A particle in a polyiamond of 29 triangles

·· ▼A ▲B ▼C ▲D ▼E ·· ··
·· ·· ·· ▲F ▼G ▲H ▼I ▲J
·· ▼K ▲L ▼M ▲N ▼O ▲P ··
▼Q ▲R ▼S ▲T ▼U ▲V ▼W ··
▲X ▼Y ▲Z ▼a ▲b ▼c ·· ··

These equilateral triangles of side 1 are joined along their common edges. Bound the lowest eigenvalue λ₁ of the continuum −∇² with hard walls. Is the uncorrected Crouzeix–Raviart level a lower bound?

Bounds are rounded outwards (lower ones down, upper ones up), and the tabulated levels μ are rounded down. Gaps and percentages come from the printed numbers.

The area is 29√3/4, so Faber–Krahn gives λ₁ ≥ 1.446. Along the three lattice directions, chord lengths ℓ are at most (5, 4, 3) in D, G and S; (4, 4, 3) in H, O, T, U and W; (5, 3, 3) in F, L and M. Each chord costs at least π²/ℓ², |∇ψ|² is 2/3 of the three squared derivatives' sum, and no triangle, listed or not, has a smaller Σ1/ℓ² than the first, so λ₁ ≥ (2π²/3)(1/25 + 1/16 + 1/9) ≥ 1.405.

Crouzeix–Raviart functions are linear on each triangle and match only at edge midpoints. Their lowest level μ obeys μu = 16u − 4s, where s sums u over the other edges of an edge's two triangles. By Collatz–Wielandt, the largest s/u for any positive u on the 33 inner edges bounds μ from below:

edge | u | s | s/u ≤
AB | 2 | 5 | 2.500
BC | 5 | 2 + 13 = 15 | 3.000
CD | 13 | 5 + 12 + 29 = 46 | 3.539
DE | 12 | 13 + 29 = 42 | 3.500
DG | 29 | 13 + 12 + 35 + 42 = 102 | 3.518
FG | 35 | 29 + 52 + 42 = 123 | 3.515
FM | 52 | 35 + 69 + 80 = 184 | 3.539
GH | 42 | 29 + 35 + 30 + 53 = 147 | 3.500
HI | 30 | 42 + 53 + 9 = 104 | 3.467
HO | 53 | 42 + 30 + 74 + 42 = 188 | 3.548
IJ | 9 | 30 | 3.334
KL | 40 | 69 + 71 = 140 | 3.500
LM | 69 | 52 + 40 + 71 + 80 = 243 | 3.522
LS | 71 | 40 + 69 + 62 + 81 = 252 | 3.550
MN | 80 | 52 + 69 + 74 + 87 = 282 | 3.525
NO | 74 | 53 + 80 + 87 + 42 = 262 | 3.541
NU | 87 | 80 + 74 + 86 + 69 = 309 | 3.552
OP | 42 | 53 + 74 + 22 = 149 | 3.548
PW | 22 | 42 + 36 = 78 | 3.546
QR | 29 | 62 + 39 = 101 | 3.483
RS | 62 | 71 + 29 + 39 + 81 = 220 | 3.549
RY | 39 | 29 + 62 + 19 + 27 = 137 | 3.513
ST | 81 | 71 + 62 + 86 + 68 = 287 | 3.544
TU | 86 | 87 + 81 + 68 + 69 = 305 | 3.547
Ta | 68 | 81 + 86 + 37 + 36 = 240 | 3.530
UV | 69 | 87 + 86 + 36 + 36 = 245 | 3.551
VW | 36 | 22 + 69 + 36 = 127 | 3.528
Vc | 36 | 69 + 36 + 21 = 126 | 3.500
XY | 19 | 39 + 27 = 66 | 3.474
YZ | 27 | 39 + 19 + 37 = 95 | 3.519
Za | 37 | 68 + 27 + 36 = 131 | 3.541
ab | 36 | 68 + 37 + 21 = 126 | 3.500
bc | 21 | 36 + 36 = 72 | 3.429

So μ ≥ 16 − 4×103/29 = 52/29, from NU. Liu's bound 1/λ₁ ≤ 1/μ + (0.1893h)² allows for what such functions miss on triangles of side h. With h = 1 it gives λ₁ ≥ 1.684. From above, take a continuous piecewise linear ψ with these values on the lattice with h = 1/2, where dots lie on the wall:

     ·   ·   ·   ·   ·   ·   ·
       ·   0   0   1   1   ·
         ·   ·   ·   3   ·   ·   ·
               ·   6   6   3   1   ·
     ·   ·   ·   9  12   9   ·   ·   ·
       ·   5  12  17  16   9   ·
 ·   ·   ·  12  19  20  15   6   ·
   ·   3  10  17  20  17   9   ·
     ·   6  12  16  15   9   ·
   ·   2   6   8   9   6   ·
 ·   ·   ·   ·   ·   ·   ·

With Σψ² = 4491 and Σψψ′ = 11618 over neighbouring pairs, λ₁ ≤ 32(13473 − 11618)/(13473 + 11618) ≤ 2.366. On finer meshes, the same two methods give:

h | edges | μ | lower | upper | gap/upper | time
1/2 | 153 | 2.0635 | 2.026 | 2.359 | 14% | 10 ms
1/4 | 654 | 2.1377 | 2.127 | 2.245 | 5.3% | 20 ms
1/8 | 2700 | 2.16593 | 2.1633 | 2.2064 | 2.0% | 40 ms
1/16 | 10968 | 2.1770 | 2.1763 | 2.1930 | 0.76% | 0.5 s (also bounding λ₂ to λ₅)

Given λ₂ ≥ 4.42 from the last mesh, Lehmann–Goerisch with 2765 quartic functions narrows this to 2.184573 ≤ λ₁ ≤ 2.184644.

At h = 1, μ ≈ 1.864. With λ₁ ≈ 2.1846, and from h = 1 to 1/16, μ/λ₁ − 1 is −15%, −5.5%, −2.1%, −0.85% and −0.35%. So μ isn't seen to exceed λ₁ on these meshes, though only Liu's term guarantees a bound. That term accounts for 24% of the slack at h = 1/2 and 8.4% at 1/16.